Error bounds on the dipole moment μ_z of tetrahydrothiophene

Tetrahydrothiophene, C₄H₈S, has the SMILES C1CCSC1, whose order numbers its heavy atoms. The conformer taken has these (x, y, z) in Å and their images under (x, y) → (−x, −y): C1 (−0.27, −0.72, 0.71), C3 (−0.15, 1.33, −0.63), S4 (0, 0, −1.84), H on C1 (0.12, −1.31, 1.56), H on C1 (−1.36, −0.70, 0.79), H on C3 (0.49, 2.17, −0.92), H on C3 (−1.19, 1.68, −0.59). Ĥ is the Coulomb Hamiltonian of 8 electrons (40 more are frozen) in 8 orbitals: 10b² 12a² 13a² 11b² of Hartree–Fock (RHF) in cc-pVDZ, and the span of their 4 most occupied MP2 natural virtuals. Its rounded integrals define a finite-basis problem, not the continuum one. Energies are in mEh, with totals counted from E(RHF) = −553.671 Eh. The Fock levels are 10b −481 (30% on S4), 12a −479 (45% on H), 13a −417 (63% on S4), 11b −326 (87% on S4), 12b 326 (56% on S4), 14a 517, 13b 723 and 15a 739. Percentages are uncertified weights of orbitals on atoms (all H together) and, below, of vectors in excitations i → a of the RHF determinant (only the largest are listed).

ψ is the lowest of 900 ¹A states (in C₂), and A is the dipole moment μ_z, Σqz over all charges q, about the centre of nuclear charge (in D). Operators are projected on these states. Enclose ⟨A⟩ in ψ from the means E, a and standard deviations σ, Δ of Ĥ, A in trial states φ: the normalized Møller–Plesset wavefunctions through a given order. A sharp floor under the second level may be used. Bounds are rounded outwards. Widths are taken from the printed bounds; other table entries, intermediate steps and diagnostics use unrounded values.

As an exception, ratios quoted in the text come from the printed numbers. Bounds on sin θ are rounded up, and the worst-case cos θ down.

The one-electron matrix of A has the rounded eigenvalues −4.41, −1.39, 2.44, 3.06, 5.49, 6.7, 6.87, 7.55, and the frozen electrons add −7.14. Filling the unrounded ones from either end with 4 pairs gives A₋ = −7.8 ≤ A ≤ A₊ = 46.1. Shell by shell, RHF gives −7.145 (frozen electrons) − 2×0.381 (10b) − 2×4.386 (12a) + 2×4.109 (13a) + 2×5.288 (11b) ≈ 2.11. The determinant's Δ² = 2×2.65² (10b → 12b) + 2×2.25² (11b → 13b) + 2×2.15² (13a → 14a) + … ≈ 5.82², and its σ² = 255² is 19% 13a 11b → 14a 13b, 10% 13a 11b → 12b 15a and 9.0% 10b 11b → 14a 15a. The second ¹A level (99% 11b → 12b), rounded down, is β = 286. A verified Cholesky factorization of Ĥ − β plus a rank-one term proves that only ψ lies below it (this step needs the whole matrix, and is not timed below).

Write ψ = φ cos θ + χ sin θ, with χ ⊥ φ. Any admixture of levels above β adds to the spread of φ's energy, so (Temple, Eckart) tan θ ≤ σ/(β − E), which for order 1 is 61.90/(286 + 40.2): at worst, sin θ = 0.1865 and cos θ = 0.9824. If B ⪰ 0 has mean b in φ, Cauchy–Schwarz gives ⟨B⟩ ≥ ⟨ψ|B|φ⟩²/b ≥ (b cos θ − Δ sin θ)²/b for a positive bracket (Weinhold). Here a = 2.17 and Δ = 5.275. For B = A + 7.8 the bracket is 9.97×0.9824 − 5.275×0.1865 = 8.81, so ⟨A⟩ ≥ −7.8 + 8.81²/9.97 ≈ −0.1. For B = 46.1 − A the bracket is 43.93×0.9824 − 5.275×0.1865 = 42.17, so ⟨A⟩ ≤ 46.1 − 42.17²/43.93 ≈ 5.7.

The same steps for each trial state, with the milliseconds taken to find it, give:
φ | dimension | ms | E | σ | a | Δ | sin θ ≤ | lower | upper
RHF | 1 | <0.1 | 0.0 | 255 | 2.11 | 5.82 | 0.666 | −6.6 | 27.1
order 1 | 81 | 0.8 | −40.2 | 61.9 | 2.17 | 5.27 | 0.187 | −0.1 | 5.7
order 2 | 611 | 1 | −42.6 | 18.9 | 2.30 | 5.23 | 0.0574 | 1.6 | 3.1
order 3 | 891 | 2 | −42.8 | 6.42 | 2.33 | 5.22 | 0.0196 | 2.12 | 2.56
order 4 | 900 | 2 | −42.8 | 2.19 | 2.34 | 5.23 | 0.00668 | 2.26 | 2.41
order 6 | 900 | 3 | −42.8 | 0.257 | 2.340 | 5.23 | 0.000782 | 2.331 | 2.349
order 8 | 900 | 4 | −42.8 | 0.0300 | 2.3402 | 5.23 | 9.13×10⁻⁵ | 2.3392 | 2.3412

The RHF value, 2.11266, is first excluded by order 3, and order 8 proves that correlation in this space raises ⟨A⟩ by 0.2265 to 0.2286 D. ⟨A⟩ is positive, as order 2 is the first to prove. The width at order 8 is 0.88% of 0.227, the distance from RHF's 2.113 to the uncertified true 2.340.

Diagonalization (uncertified) gives E₀ = −42.80 and ⟨A⟩ = 2.34017, and locates the slack. For some of the trial states, the table compares the bound on sin θ that an exact E₀ would allow with the true value, and then shows what the error χ is made of and how much it changes ⟨A⟩:
φ | E − E₀ | Eckart's √((E − E₀)/(β − E₀)) | true sin θ | χ | cosine of χ and (A − a)φ | linear term, sin 2θ ⟨χ, Aφ⟩ | ⟨A⟩ − a
order 1 | 2.6 | 0.090 | 0.047 | 65% doubles | 0.32 | 0.16 | 0.17
order 2 | 0.25 | 0.028 | 0.015 | 53% doubles | 0.25 | 0.040 | 0.041
order 3 | 0.028 | 0.0093 | 0.0051 | 50% doubles | 0.19 | 0.010 | 0.010
order 4 | 0.0033 | 0.0032 | 0.0017 | 51% doubles | 0.14 | 0.0026 | 0.0026
order 6 | 4.4×10⁻⁵ | 0.00037 | 0.00019 | 58% doubles | 0.073 | 0.00015 | 0.00015

At order 2, the bound on sin θ is 3.8 times the truth: it allows for an error only 329 above E₀, while the root-mean-square excitation is 1250. For order 2, (A − a)φ is 96% singles and χ mainly doubles, and taking the two as parallel overstates the linear term 4.0-fold.

With order 8's sin θ ≤ 9.13×10⁻⁵, other observables are bounded too:
observable | range | RHF | a | Δ | lower | upper
C2–C3 midpoint density, the density of all electrons halfway between those nuclei, averaged over its C₂ images (in a₀⁻³) | [0.2174, 0.2539] | 0.2498 | 0.2493375 | 0.00600 | 0.2493364 | 0.2493387
occupation of 12b, the number of electrons in that orbital | [0, 2] | 0 | 0.019937 | 0.177 | 0.019905 | 0.019970